The saturation field of the Hubbard model on the lonsdaleite lattice

Spin-½ electrons move on an infinite three-dimensional lattice with sites A, B, C and D in each cell. Each cell's bonds, with the far end's cell offset in brackets, are of two types:
  α: A–B, C–D
  β: B–C, C–B(1,0,0), C–B(0,1,0), D–A(0,0,1), D–A(1,0,1), D–A(0,1,1)
Each site has four bonds.

  H = −Σ_bonds t T_ij + Σ_sites (U/2) q_i²,

with T_ij = Σ_σ (c†_iσ c_jσ + h.c.) and q_i = n_i − 1. Here t = 1 and U = 8. There is n = 1 electron per site. A field adds −ω times the total Sᶻ. What is the least ω = ω_c at which the state with all spins up is a ground state?

Bounds are rounded outwards (lower ones down, upper ones up), and Lanczos's values of Δ up; a tiny safety margin can shift even round values. Percentages come from the printed bounds.

A lower bound on ω_c. The polarized state cannot hop, and is an eigenstate of H with energy 0 per site. If one flipped spin changes H by Δ, a dilute gas of them wins for ω < −Δ. Apply S⁻_A − S⁻_B + S⁻_C − S⁻_D, summed over the cells R with phase exp(ik·R) at k = (0, 0, 0). Lanczos's recursion from this state has the diagonal elements 0, 8, 8, 8, 8 and squared couplings 16, 12, 20, 13.6. Two vectors give Δ = 4 − √(16 + 16) ≤ −1.6568, and further ones −1.8529, −1.9077 and −1.9193.
A larger basis has every configuration, up to translation, that H reaches in a few steps from a flip within one site. With 68 of them, the lowest Δ is about −1.853 at k = (0, 0, 0), −1.807 at (0, 0, π/2), −1.680 at (0, 0, π), −1.433 at (0, π, 0), −1.400 at (0, π, π/2), −1.306 at (0, π, π) and −1.518 at (2π/3, 2π/3, 2π/3). At k = (0, 0, 0) the proved bounds are:
steps | configurations | ω_c is at least
1 | 20 | 1.6568
2 | 68 | 1.8529
3 | 168 | 1.9077
4 | 344 | 1.9198
5 | 612 | 1.9227
The flip can also fall apart. A hole at k = (0, 0, 0) changes H by at most 0.0000, and a distant down electron at k = (0, 0, 0) by at most 0.0000, which together prove nothing.

An upper bound. Spread the terms of one cell of H − ωSᶻ over equivalent places in a cluster operator h, or in several (I, II, …). The whole is then a positive sum of symmetric copies of these, so if all spins up is lowest in each, it is an exact ground state. The table has the least ω for which this was proved, with each type of term's total shared equally and with the shares optimized. In equal sharing, each of several clusters counts once for every symmetric copy that it has per cell. All sites are equivalent. Sites are named by position, so B100 is site B of cell (1,0,0).
row | sites | bonds | equal weights | optimized | excess over 1.9227 | seconds
(a) | A000 B000; B000 C000 | 1α; 1β | 4.945 | 4.945 | 157% | <0.1
(b) | A000 B000 C000 | 1α 1β | 6.096 | 4.053 | 111% | <0.1
(c) | B000 C000 D000 A001 | 1α 2β | 4.240 | 3.857 | 101% | <0.1
(d) | B000 C000 D000 B010 | 1α 2β | 5.351 | 3.484 | 81% | <0.1
(e) | B000 C000 D000 B010 B100 | 1α 3β | 5.701 | 3.124 | 62% | 0.1
(f) | C000 D000 B010 C010 D010 A011 | 2α 4β | 3.484 | 3.391 | 76% | 0.3
(g) | A000 B000 C000 D000 B010 B100 | 2α 3β | 6.554 | 2.976 | 55% | 0.5
(h) | C010 D010 C100 D100 B110 C110 A111 | 2α 5β | 3.810 | 3.095 | 61% | 2
(i) | B000 C000 D000 A001 B010 A011 B100 | 1α 5β | 6.497 | 2.882 | 50% | 2

Row (a), with sites numbered from 1 as listed, has bonds α 12 in I and β 12 in II. At ω = 4.95, take
  h on I = −2 T_12 + 4(q_1² + q_2²)/2 − 4.95(Sᶻ_1 + Sᶻ_2)/2.
  h on II = −6 T_12 + 12(q_1² + q_2²)/2 − 14.85(Sᶻ_1 + Sᶻ_2)/2.
All spins up has −2.475 and −7.425. With Sᶻ lower by ½, 1, 3/2, … the lowest levels exceed that by about 1.24, 0.003, 3.71, 4.95 on I; 3.71, 0.009, 11.14, 14.85 on II. So ω_c ≤ 4.95. The table's 4.945 has a separate certificate, not shown, with less rounded coefficients.

Row (b) has bonds α 12, β 23. At ω = 4.06, take
  h = −2 T_12 − 6 T_23 − 0.455 q_1² + 11.45 q_2² + 5.005 q_3² − 1.638 Sᶻ_1 − 8.115 Sᶻ_2 − 6.487 Sᶻ_3.
All spins up has −8.12. The levels exceed that by about 0.005, 0.009, 0.84, 2.14, 13.37, 16.24. So ω_c ≤ 4.06. The table's 4.053 has a separate certificate.

Row (e) has bonds α 23, β 12 24 25. At ω = 3.13, take
  h = −2 T_23 − 6(T_12 + T_24 + T_25)/3 + 3.658(q_1² + q_4² + q_5²)/3 + 11.123 q_2² + 1.219 q_3² − 4.701(Sᶻ_1 + Sᶻ_4 + Sᶻ_5)/3 − 6.252 Sᶻ_2 − 1.567 Sᶻ_3.
All spins up has −6.26. The levels exceed that by about 0.81, 0.006, 1.44, 1.23, 2.77, 2.53, 4.22, 3.88, 11.23, 12.52. So ω_c ≤ 3.13. The table's 3.124 has a separate certificate.

Row (g) has bonds α 12 34, β 23 35 36. At ω = 2.98, take
  h = −0.538 T_12 − 1.462 T_34 − 2.452 T_23 − 3.548(T_35 + T_36)/2 − 0.118 q_1² + 2.757 q_2² + 10.286 q_3² + 0.841 q_4² + 2.234(q_5² + q_6²)/2 − 0.423 Sᶻ_1 − 2.312 Sᶻ_2 − 5.534 Sᶻ_3 − 1.013 Sᶻ_4 − 2.638(Sᶻ_5 + Sᶻ_6)/2.
All spins up has −5.96. The levels exceed that by about 0.002, 0.003, 0.07, 0.31, 1.00, 1.23, 2.07, 2.29, 3.63, 4.10, 10.90, 11.92. So ω_c ≤ 2.98. The table's 2.976 has a separate certificate.

Row (i) is best, and equal weights reach only 3.484. Result: 1.9227 ≤ ω_c ≤ 2.882. So no larger complex can lie more than 0.9593 per flip below the best of the trial states. The upper bound comes from row (i), by a separate certificate that is not shown.